Interstitial ordering on the triangular lattice, with V₁ and W

The infinite triangular lattice consists of the integer points (x, y), with metric R² = x² + xy + y². Each site has an occupation n = 0 or 1, and H = Σ V nᵢnⱼ + Σ W nᵢnⱼnₖ, counting each pair once, with couplings labelled by symmetry class. The particles model guest atoms in one gallery of a layered host, ignoring any lower symmetry of the host. W acts on every image of the triangle (0,0), (1,0), (1,1) (6 per site).

class | R² | example | pairs per site
1 | 1 | (0,0) to (1,0) | 3

Bound the least energy per site E₀ at each filling θ from 0 to 1, for (V₁, W) = (10, 1), (3, 1), (20, −3) and (−3, 1).

With spatial averages θ = ⟨n⟩, P = ⟨nᵢnⱼ⟩ and T = ⟨nᵢnⱼnₖ⟩, the energy per site is E = 3V₁P₁ + 6WT. An inequality that holds in every state of a small cluster can be averaged over all the cluster's symmetry images. That makes it a linear constraint on these moments in any configuration, periodic or not. Below, a, b, c, … are the values on a cluster's sites, in order, and brackets give the classes of their pairs. Coexisting domains of two structures attain the chord between their points (θ, E). Kanamori's method proves a chord to be E₀ by writing E minus the chord as a sum of nonnegative terms.

For (10, 1), E = 30P₁ + 6T. A search of periodic cells suggests these structures, with moments (θ, P₁, T):
I: the empty lattice; (0, 0, 0); E = 0
II: particles only where x − y ≡ 0 mod 3 (3-site √3×√3 cell); (1/3, 0, 0); E = 0
III: particles only where y ≡ 0 mod 2 (2-site cell); (1/2, 1/6, 0); E = 5
IV: vacancies only where x − y ≡ 0 mod 3 (3-site √3×√3 cell); (2/3, 1/3, 1/3); E = 12
V: vacancies only at (0,0), with periods (2,0), (0,2) (4-site 2×2 cell); (3/4, 1/2, 1/4); E = 33/2
VI: the full lattice; (1, 1, 1); E = 36

Chord I–II is exact, as E = 30P₁ + 6T ≥ 0.
On the equilateral triangle a (0,0), b (1,0), c (0,1) [all pairs in class 1], the integer N = a+b+c has ⟨N⟩ = 3θ and ⟨N²⟩ = 3θ + 6P₁, so (N−1)(N−2) ≥ 0 gives L₁ = 1 − 3θ + 3P₁ ≥ 0.
Chord II–III is exact, as E − (30θ − 10) = 10L₁ + 6T ≥ 0.
On the rhombus a (0,0), b (1,0), c (0,1), d (1,1), add these lines, whose means follow the arrows:
  −2(a + d) − 3(b + c) → −10θ
  2bc + ab + ac + bd + cd → 6P₁
  abd + acd → 2T
Over 2⁴ states the least sum is −4, so L₂ = 2 − 5θ + 3P₁ + T ≥ 0.
Chord III–IV is exact, as E − (42θ − 16) = 4L₁ + 6L₂ ≥ 0.
On (0,0), (1,0) [in class 1], L₃ = ⟨(1−a)(1−b)⟩ = 1 − 2θ + P₁ ≥ 0.
Chord IV–V is exact, as E − (54θ − 24) = 6L₂ + 12L₃ ≥ 0.
On (0,0), (1,0), (1,1) [ab, bc in class 1; abc in T], L₄ = ⟨b(1−a)(1−c)⟩ = θ − 2P₁ + T ≥ 0.
Chord V–VI is exact, as E − (78θ − 42) = 42L₃ + 6L₄ ≥ 0.

So at chemical potential μ the ground state has θ = 1/3 for 0 < μ < 30, θ = 1/2 for 30 < μ < 42, θ = 2/3 for 42 < μ < 54 and θ = 3/4 for 54 < μ < 78. A linear program at fixed θ also bounds E₀, starting from the range that the one-site moment leaves each term alone (Fréchet's inequalities). The table gives its bound at the θ of II, III, IV and V as larger clusters are admitted, and the worst gap there, relative to the 32/9 by which II beats a random arrangement with the same θ, which has E = 32/9.

θ | 1/3 | 1/2 | 2/3 | 3/4 | gap
each term alone (Fréchet) | 0 | 0 | 10 | 33/2 | 141%
plus L on ≤ 3 sites | 0 | 5 | 10 | 33/2 | 56%
plus L on ≤ 4 sites | 0 | 5 | 12 | 33/2 | 0

For (3, 1), E = 9P₁ + 6T. The candidates are:
I: θ = 0, E = 0
II: θ = 1/3, E = 0
III: θ = 1/2, E = 3/2
V: θ = 3/4, E = 6
VI: θ = 1, E = 15

Chord I–II is exact, as E = 9P₁ + 6T ≥ 0.
Chord II–III is exact, as E − (9θ − 3) = 3L₁ + 6T ≥ 0.
On the centred triangle a (1,−1), b (−1,0), c (0,0), d (0,1) [ac, bc, cd in class 1; abc, acd, bcd in T], L₅ = ⟨abcd + c(1−a)(1−b)(1−d)⟩ = θ − 3P₁ + 3T ≥ 0.
Chord III–V is exact, as E − (18θ − 15/2) = (15/4)L₂ + (3/4)L₅ ≥ 0.
Chord V–VI is exact, as E − (36θ − 21) = 21L₃ + 6L₄ ≥ 0.
So θ = 1/3 for 0 < μ < 9, θ = 1/2 for 9 < μ < 18 and θ = 3/4 for 18 < μ < 36.

For (20, −3), E = 60P₁ − 18T. The candidates are:
I: θ = 0, E = 0
II: θ = 1/3, E = 0
IV: θ = 2/3, E = 14
VI: θ = 1, E = 42

On the sites of L₄, ⟨ab(1−c) + bc(1−a)⟩ = 2P₁ − 2T, so L₆ = P₁ − T ≥ 0.
Chord I–II is exact, as E = 18L₆ + 42P₁ ≥ 0.
Chord II–IV is exact, as E − (42θ − 14) = 14L₁ + 18L₆ ≥ 0.
Chord IV–VI is exact, as E − (84θ − 42) = 42L₃ + 18L₆ ≥ 0.
So θ = 1/3 for 0 < μ < 42 and θ = 2/3 for 42 < μ < 84. At θ = 2/3 the linear program's bound, with Fréchet's inequalities always kept, drops from 14 to 8 without L₆. No other single L matters there.

For (−3, 1), E = −9P₁ + 6T. The candidates are:
I: θ = 0, E = 0
V: θ = 3/4, E = −3
VI: θ = 1, E = −3

Chord I–V is exact, as E + 4θ = 3L₄ + L₅ ≥ 0.
Chord V–VI is exact, as E + 3 = 3L₃ + 6L₄ ≥ 0.
So θ = 3/4 for −4 < μ < 0. At θ = 3/4 the linear program's bound drops from −3 to −15/4 without L₄. No other single L matters there.

The searches whose results were kept took 0.4 s.